Twelve spin-½ electrons on Haldane's sphere at 2l = 7 with Coulomb repulsion in graphene's n = 1 level, total spin 0

N = 12 spin-½ electrons share the 8 orbitals of one Landau level on a sphere, a finite shell with l = 7/2. That is one flux quantum below the value 2l = (3/4) N − 1 of the singlet ν = 4/3 state. With n_m the number of pairs of angular momentum 2l − m (spin triplets for odd m, singlets otherwise), and Haldane's pseudopotentials V_m as coefficients,
H = 0.8763 n₀ + 0.6525 n₁ + 0.524 n₂ + 0.4222 n₃ + 0.3778 n₄ + 0.353 n₅ + 0.339 n₆ + 0.3327 n₇.
These are the rounded values for 1/r (in units of e²/εℓ) in graphene's n = 1 level (equal parts of n = 0 and n = 1), with r the chord in magnetic lengths ℓ and radius √3. There is no neutralizing background. Bound the lowest energy E with total spin S = 0.

Bounds are rounded outwards (lower ones down, upper ones up), and the certificate's constant down. Gaps come from the printed numbers.

The 8 numbers n_m ≥ 0 sum to 66, of which S(S + 1)/2 + 3N(N − 2)/8 = 45 are triplets. Spread evenly over the pair states they give 36.277, the mean energy of all 336 states with S = S_z = 0. The best S = 0 vector in 72 occupation states (40 ms) gives E ≤ 35.547. Gaps to the upper bound are given as shares of the 0.730 gained below that mean.

Minimizing ⟨H⟩ over mean n_m, under conditions that every state obeys, bounds E from below. The rank-k density multipole has the square G_k = 12 + 2 Σ R_k(m) n_m ≥ 0, where the 6j symbol in R_k(m) = 8(−1)^m{7/2 7/2 7−m; 7/2 7/2 k} makes it a polynomial in x = (7 − m)(8 − m)/31.5 − 1: R₁ = x, R₂ = (63 x² + 2 x − 21)/40. The spin density gives G′_k = 36 + 2 (Σ_triplet − 3 Σ_singlet) R_k n_m ≥ 0. The four holes form h_m = n_m − (1/2) w_m ≥ 0 pairs in a channel of w_m states, so n₀ ≥ 15/2, n₁ ≥ 39/2, n₂ ≥ 11/2 and so on.
With G₁ alone, the minimum 33.771 has n₁ = 180/11, n₂ = 21 and n₃ = 315/11, where R₁ ≈ 0.333, −0.048, −0.365 and G₁ = 0.
With G₁ and G₂ alone, the minimum 35.350 has n₁ = 843/22, n₃ = 147/22, n₄ = 10.5 and n₆ = 10.5, where R₂ ≈ −0.333, −0.333, 0.048, 0.810 and G₁ = G₂ = 0.
With G₁, …, G₃ alone, the minimum 35.358 has n₀ ≈ 5.21, n₁ ≈ 26.60, n₃ ≈ 18.40, n₄ ≈ 8.16 and n₆ = 84/11, where R₃ ≈ 0.212, −0.515, 0.437, 0.403, −0.619 and G₁ = G₂ = G₃ = 0.
With G₁, …, G₄ alone, the minimum 35.360 has n₀ = 70/11, n₁ = 24, n₃ = 21, n₄ = 84/11 and n₆ = 7, where R₄ ≈ 0.071, −0.333, 0.111, −0.437, 0.365 and G₁ = G₂ = G₄ = 0.
Each row gives the bound, and the multipole that its minimum violates most (relative to its constant term), both from unrounded n_m.
conditions | E ≥ | gap | worst multipole | time
G_k, k ≤ 1 | 33.771 | 243% | G₂ = −40 | <1 ms
G_k, k ≤ 2 | 35.350 | 27% | G₃ = −26 | <1 ms
G_k, k ≤ 3 | 35.358 | 26% | G′₂ = −48 | <1 ms
G_k, k ≤ 4 | 35.360 | 26% | G′₂ = −48 | 1 ms
G_k, k ≤ 5 | 35.432 | 16% | G′₂ = −16 | 1 ms
all G_k, G′_k | 35.446 | 14% | all ≥ 0 | 2 ms
+ holes | 35.498 | 6.7% | all ≥ 0 | 3 ms
Onsager's choice, subtracting the potential's own multipole expansion, gives 35.423 (gap 17%).

A rounded certificate for the full linear program subtracts
0.1279 G₁ + 0.1411 h₀ + 0.0516 h₁ + 0.0445 h₅ + 0.0424 h₆ + 0.0729 h₇ − 0.0206 (triplets − 45)
from H, leaving the constant 0.10935 and pair energies ≥ 0.53615. So E ≥ 66·0.53615 + 0.10935 ≥ 35.495. The best trial state's excess of 0.052 over that sits, by unrounded values, in h₅ (38%), h₁ (30%), h₇ (15%), h₆ (10%) and n₁ (3%), with the other 4% in smaller terms. The unrounded certificate, which isn't printed, proves the stronger 35.498.

For cubic O, O†O + OO† has no three-body part, so it constrains the n_m too. Its positivity for O = a†a†a† (T1: 16 blocks up to 3×3, 20 ms) leaves the bound as it is. Adding O = a†a†a (T2: 21 blocks up to 8×8, 70 ms) gives 35.520 (gap 3.7%). In all, 35.520 ≤ E ≤ 35.547, with the lower bound from the run with T2, whose own certificate isn't printed.

The mean n_m at each optimum, and the structure factor from all the unrounded n_m (uncertified):
m | x | spread evenly | linear program | + T1, T2 | best trial
0 | 0.78 | 8.75 | 7.50 | 7.50 | 7.50
1 | 0.33 | 20.89 | 19.50 | 19.54 | 19.79
2 | −0.05 | 6.42 | 7.17 | 7.44 | 7.33
3 | −0.37 | 14.46 | 16.50 | 16.20 | 15.66
4 | −0.62 | 4.08 | 4.83 | 4.36 | 4.55
5 | −0.81 | 8.04 | 7.50 | 7.76 | 7.94
6 | −0.94 | 1.75 | 1.50 | 1.70 | 1.62
7 | −1.00 | 1.61 | 1.50 | 1.50 | 1.61
G_k/12 for k = 1, …, 7, linear program: 0, 0.03, 0.64, 0.42, 0.21, 0.32, 0.35.
+ T1, T2: 0.00, 0.07, 0.56, 0.46, 0.27, 0.27, 0.34.
Best trial: 0.00, 0.11, 0.50, 0.42, 0.29, 0.33, 0.31.

The same conditions, spin by spin:
S | E ≥ | E ≤
0 | 35.520 | 35.547
1 | 35.514 | 35.566
2 | 35.523 | 35.592
No spin is excluded for the ground state. A Zeeman term −B S_z forces S = 2 when B > 0.078.